Stability against breakup of t K⁺ d̄ μ⁻

Four point charges move in continuous three-dimensional space, with H = Σ pᵢ²/2mᵢ + Σᵢ<ⱼ qᵢqⱼ/rᵢⱼ and ħ = 1. Particles 1 to 4 are t, d̄, K⁺, μ⁻, with charges +1, −1, +1, −1 and masses 26.58, 17.75, 4.672, 1 in muon masses, so that energies are in muonic hartree. Only Coulomb forces act, and nothing decays. E is the bottom of the spectrum, at zero total momentum. Labels such as 12 name groups of particles. Is there a bound state, and by how much?

All bounds are rounded outwards (lower ones down, upper ones up). Percentages come from the printed numbers and, except the first trial function's, are rounded down.

By the HVZ theorem the continuum starts at the lowest breakup into two fragments. A trial energy proves binding only against lower bounds on those. A fragment with no attraction counts as 0, and a pair with attraction −g/r and ν = 1/mᵢ + 1/mⱼ has −g²/(2ν). Triples are bounded below by a verified local energy (Barta) or by their pairs. Upper bounds come from Gaussians or from their own breakups. Rounded outwards:
12 (t d̄): g = 1, ν = 1/26.58 + 1/17.75, energy [−5.321397, −5.321396]
14 (t μ⁻): g = 1, ν = 1/26.58 + 1, energy [−0.481871, −0.481870]
23 (d̄ K⁺): g = 1, ν = 1/17.75 + 1/4.672, energy [−1.849256, −1.849255]
34 (K⁺ μ⁻): g = 1, ν = 1/4.672 + 1, energy [−0.411848, −0.411847]
123 (t d̄ K⁺): [−5.327720, −5.321396], not shown to be below its pair 12
124 (t d̄ μ⁻): [−5.328000, −5.321396], not shown to be below its pair 12
134 (t K⁺ μ⁻): [−0.500580, −0.498187], at least 3.3% below its pair 14
234 (d̄ K⁺ μ⁻): [−1.852240, −1.849255], not shown to be below its pair 23

The breakups are:
fragments | their charges | energy
12 + 34 | 0, 0 | [−5.733245, −5.733243]
124 + 3 | −1, +1 | [−5.328000, −5.321396]
123 + 4 | +1, −1 | [−5.327720, −5.321396]
14 + 23 | 0, 0 | [−2.331127, −2.331125]
234 + 1 | −1, +1 | [−1.852240, −1.849255]
134 + 2 | +1, −1 | [−0.500580, −0.498187]
13 + 24 | +2, −2 | 0
The lowest is 12 + 34.

A first trial function is exp(−Σ aᵢⱼrᵢⱼ²), with a₁₂ = 32, a₁₄ = 0.0032, a₂₃ = 0.026, a₃₄ = 0.19 and the rest zero. Its kinetic energy is (3/2)Σaν ≈ (3/2)(32 × 0.09396 + 0.0032 × 1.038 + 0.026 × 0.2704 + 0.19 × 1.214) ≈ 4.87. Each ⟨1/r⟩ is √(8/(πΩ)), where Ω is the pair's resistance in a network of conductances aᵢⱼ: Ω₁₂ = 0.03125, Ω₁₃ = 34.33, Ω₁₄ = 38.38, Ω₂₃ = 34.31, Ω₂₄ = 38.36, Ω₃₄ = 5.185. The potential energy is −9.027 + 0.2724 − 0.2576 − 0.2724 + 0.2577 − 0.7008 ≈ −9.73. The total, about −4.86, is 15% short of −5.733245.

Sums of such Gaussians, with every aᵢⱼ locally optimized as a random search adds terms, under a growing cap on their widths, give in ball arithmetic the upper bounds U. Margins are relative, and rounded down.
Gaussians | U | margin below −5.733245 | seconds
1 | −4.8640 | −15.2% | 0.2
3 | −5.6369 | −1.69% | 0.5
8 | −5.7211 | −0.212% | 1.4
20 | −5.732446 | −0.0140% | 3.3
60 | −5.733135 | −0.00192% | 6.9
200 | −5.733182 | −0.00110% | 22

The best U stays 6.1×10⁻⁵ above the fragments' upper bound, with ⟨r₂₄⟩ = 62 in the last trial state. So no binding is found, though these bounds don't exclude it. A separate splitting of H into triples gives E ≥ −5.779, so the binding energy is at most 0.0458.